Partition function of an Ising spin glass on a preferential-attachment graph

Spins σ = ±1 on sites a to h have H = −ΣJσσ′ over 12 bonds.
J = 1: ac, ag, bc, bd, bf, cd, cf, de, eg
J = −1: ae, ah, fh
Bound ln Z at kT = 2.

Bounds are rounded outwards (lower ones down, upper ones up), and the gaps between them come from the printed numbers.

As a trial state, keep only the tree ag, ah, bc, bd, cf, de, fh. Correlations multiply along it, with t = tanh(1/2) = 0.4621, so the other bonds' J⟨σσ⟩ are: ac via hf, t³; ae via hfcbd, −t⁶; bf via c, t²; cd via b, t²; eg via dbcfha, t⁷. Gibbs–Bogoliubov adds (2t² + t³ − t⁶ + t⁷)/T to 8 ln 2 + 7 ln cosh(1/2), so ln Z ≥ 6.646. Retuning the tree's correlations gives 6.871, with bc moving most, to 0.84.

If a random tree contains each bond with probability ρ, then H is the mean of tree models with couplings J/ρ, and convexity bounds ln Z from above. With the two trees
ae, ah, bc, bd, bf, de, eg
ac, ag, bf, cd, cf, de, fh
equally likely, ln Z ≤ 8 ln 2 + 5 ln cosh(1) + 2 ln cosh(1/2) ≤ 7.955. Over all 256 spanning trees, ρ is the effective resistance: it runs from 121/256 on bc to 177/256 on ah. That gives 7.873.

Any n sites can hold Σρ ≤ n − 1, and within that limit the best ρ evens out |J|/ρ. The densest part is the whole graph, with Σ|J| = 12 for seven tree bonds. So ln Z ≤ 8 ln 2 + 7 ln cosh(6/7) ≤ 7.853, whatever the signs.

Splitting Z by the relative signs of some spins merges them into one, which feels the sum of their fields. Each line bounds one branch's ln Z with its own best ρ, after any constant ΣJσσ′/T among the merged spins.
a = g: field c − h; 1/2 + 7 ln 2 + 3 ln cosh(5/6) + 2 ln cosh(3/4) + ln cosh(1/2) ≤ 6.929
a = −g: field c − 2e − h; −1/2 + 7 ln 2 + ln cosh(1) + 5 ln cosh(9/10) ≤ 6.585
a = g = d: field b + 2c + e − h; 1/2 + 6 ln 2 + 4 ln cosh(1) + ln cosh(1/2) ≤ 6.5142
a = g = −d: field −b − e − h; 1/2 + 6 ln 2 + 4 ln cosh(3/4) + ln cosh(1/2) ≤ 5.8121
a = −g = d: field b + 2c − e − h; −1/2 + 6 ln 2 + 4 ln cosh(1) + ln cosh(1/2) ≤ 5.5142
a = −g = −d: field −b − 3e − h; −1/2 + 6 ln 2 + ln cosh(3/2) + 4 ln cosh(3/4) ≤ 5.5474
a = g = d = f: field 2b + 3c + e − 2h; 1/2 + 5 ln 2 + 2 ln cosh(3/2) + ln cosh(1) + ln cosh(1/2) ≤ 6.23052
a = g = d = −f: field c + e; 1/2 + 5 ln 2 + 3 ln cosh(1/2) ≤ 4.32608
a = g = −d = f: field c − e − 2h; 1/2 + 5 ln 2 + ln cosh(1) + 3 ln cosh(1/2) ≤ 4.75987
a = g = −d = −f: field −2b − c − e; 1/2 + 5 ln 2 + 2 ln cosh(1) + ln cosh(1/2) ≤ 4.95342
a = −g = d = f: field 2b + 3c − e − 2h; −1/2 + 5 ln 2 + 2 ln cosh(3/2) + ln cosh(1) + ln cosh(1/2) ≤ 5.23052
a = −g = d = −f: field c − e; −1/2 + 5 ln 2 + 3 ln cosh(1/2) ≤ 3.32608
a = −g = −d = f: field c − 3e − 2h; −1/2 + 5 ln 2 + ln cosh(3/2) + ln cosh(1) + 2 ln cosh(1/2) ≤ 4.49519
a = −g = −d = −f: field −2b − c − 3e; −1/2 + 5 ln 2 + ln cosh(3/2) + 2 ln cosh(1) ≤ 4.68874
The table sums Z over these branches and those of further splits, giving each its own retuned tree for the lower bound. The spins are picked greedily for the upper bound, in an untimed search. Gaps are relative to ln Z − 8 ln 2, which by enumeration is 1.568.
spins merged | ln Z ≥ | ln Z ≤ | gap | time
ag | 6.950 | 7.465 | 33% | 0.06 s
agd | 7.012 | 7.323 | 20% | 0.1 s
agdf | 7.106 | 7.135 | 1.8% | 0.1 s
agdfb | 7.112 | 7.113 | 0.064% | 0.03 s

Of three rings of 3 bonds, aeg is frustrated; of three rings of 4 bonds, acde is frustrated. Enumeration gives the levels −10 (×2), −8 (×4), −6 (×16), −4 (×24), … and ln Z = 7.113. Bethe's choice ρ = 1 gives 6.987, which the bounds already show to be too low. At other temperatures, without branching, ln Z is bounded as follows.
T | tree ≥ | exact | reweighted ≤
8 | 5.60 | 5.64 | 5.71
4 | 5.81 | 5.93 | 6.17
1 | 10.98 | 11.07 | 12.92
1/2 | 20.72 | 20.73 | 24.71